Squares of differential operators for a quartic dispersion

(a) On the line, with p = −i d/dx, let H = p⁴ + 3px²p + 2p² + 6x⁴. Enclose E₀, the infimum of ⟨H⟩.
(b) As in (a), with H = p⁴ + 3px²p + 4p² + 6x⁴.
(c) As in (a), with H = p⁴ + 3px²p + 6p² + 6x⁴.

Bounds are rounded outwards (lower ones down, upper ones up). Gaps and percentages come from the rounded numbers as printed.

(a) H is real, so take ψ real. Products are reduced by parts: ∫fψψ′ = −½∫f′ψ², ∫fψ′ψ″ = −½∫f′ψ′² and ∫fψψ″ = ∫(½f″ψ² − fψ′²).

The squares
  ‖ψ″ − (3/2)x²ψ + (5/4)ψ‖² = ⟨p⁴ + 3px²p − (5/2)p² + (9/4)x⁴ − (15/4)x² − 23/16⟩
  (15/4)‖x²ψ − (13/30)ψ‖² = ⟨(15/4)x⁴ − (13/4)x² + 169/240⟩
  (9/2)‖ψ′ + (11/9)xψ‖² = ⟨(9/2)p² + (121/18)x² − 11/2⟩
  (5/18)‖xψ‖² = ⟨(5/18)x²⟩
add up to ⟨H − 187/30⟩, so E₀ ≥ 187/30 > 6.233.

Mixing xψ′ into the squares does better:
  ‖ψ″ + (29/12)x²ψ + (11/4)xψ′ + (5/4)ψ‖² = ⟨p⁴ + (131/48)px²p − (21/4)p² + (841/144)x⁴ − (667/48)x² + 71/24⟩
  (23/144)‖x²ψ + (27/23)xψ′ − (3/23)ψ‖² = ⟨(81/368)px²p + (23/144)x⁴ − (29/48)x² + 5/184⟩
  (7/138)‖xψ′ + (1/14)ψ‖² = ⟨(7/138)px²p − 13/3864⟩
  (29/4)‖ψ′ + (41/29)xψ‖² = ⟨(29/4)p² + (1681/116)x² − 41/4⟩
  (1/116)‖xψ‖² = ⟨(1/116)x²⟩
These add up to ⟨H − 407/56⟩, so E₀ ≥ 407/56 > 7.267.

The state e^(−3x²/4) has ⟨p⁴⟩ = 27/16, ⟨px²p⟩ = 3/4, ⟨p²⟩ = 3/4 and ⟨x⁴⟩ = 1/3, so E₀ ≤ 27/16 + 9/4 + 3/2 + 2 = 119/16 < 7.438.

So 7.267 ≤ E₀ ≤ 7.438, a gap of 2.9% of the height above the least value of H's Weyl symbol (5.88). Numerically (uncertified) E₀ ≈ 7.3825. On the same scale the lower bounds 6.233 and 7.267 miss it by 20% and 2.0%, and the upper by 0.94%.

(b) The squares
  ‖ψ″ − (3/2)x²ψ + ψ‖² = ⟨p⁴ + 3px²p − 2p² + (9/4)x⁴ − 3x² − 2⟩
  (15/4)‖x²ψ − (2/5)ψ‖² = ⟨(15/4)x⁴ − 3x² + 3/5⟩
  6‖ψ′ + xψ‖² = ⟨6p² + 6x² − 6⟩
add up to ⟨H − 37/5⟩, so E₀ ≥ 37/5 = 7.4.

Mixing xψ′ into the squares does better:
  ‖ψ″ + (29/12)x²ψ + (11/4)xψ′ + (7/6)ψ‖² = ⟨p⁴ + (131/48)px²p − (61/12)p² + (841/144)x⁴ − (2059/144)x² + 215/72⟩
  (23/144)‖x²ψ + (27/23)xψ′ − (10/23)ψ‖² = ⟨(81/368)px²p + (23/144)x⁴ − (101/144)x² + 185/1656⟩
  (7/138)‖xψ′ + (11/14)ψ‖² = ⟨(7/138)px²p − 11/1288⟩
  (109/12)‖ψ′ + (140/109)xψ‖² = ⟨(109/12)p² + (4900/327)x² − 35/3⟩
  (5/327)‖xψ‖² = ⟨(5/327)x²⟩
These add up to ⟨H − 1441/168⟩, so E₀ ≥ 1441/168 > 8.577.

The state e^(−2x²/3) has ⟨p⁴⟩ = 4/3, ⟨px²p⟩ = 3/4, ⟨p²⟩ = 2/3 and ⟨x⁴⟩ = 27/64, so E₀ ≤ 4/3 + 9/4 + 8/3 + 81/32 = 281/32 < 8.782.

So 8.577 ≤ E₀ ≤ 8.782, a gap of 2.8% of the height above the least value of H's Weyl symbol (7.24). Numerically (uncertified) E₀ ≈ 8.7431. On the same scale the lower bounds 7.400 and 8.577 miss it by 19% and 2.3%, and the upper by 0.54%.

(c) The squares
  ‖ψ″ − (3/2)x²ψ + ψ‖² = ⟨p⁴ + 3px²p − 2p² + (9/4)x⁴ − 3x² − 2⟩
  (15/4)‖x²ψ − (2/3)ψ‖² = ⟨(15/4)x⁴ − 5x² + 5/3⟩
  8‖ψ′ + xψ‖² = ⟨8p² + 8x² − 8⟩
add up to ⟨H − 25/3⟩, so E₀ ≥ 25/3 > 8.33.

The state e^(−2x²/3) has ⟨p⁴⟩ = 4/3, ⟨px²p⟩ = 3/4, ⟨p²⟩ = 2/3 and ⟨x⁴⟩ = 27/64, so E₀ ≤ 4/3 + 9/4 + 4 + 81/32 = 971/96 < 10.12.

So 8.33 ≤ E₀ ≤ 10.12, a gap of 21% of the height above the least value of H's Weyl symbol (8.51). Numerically (uncertified) E₀ ≈ 10.006. On the same scale the lower bound misses it by 20%, and the upper by 1.3%.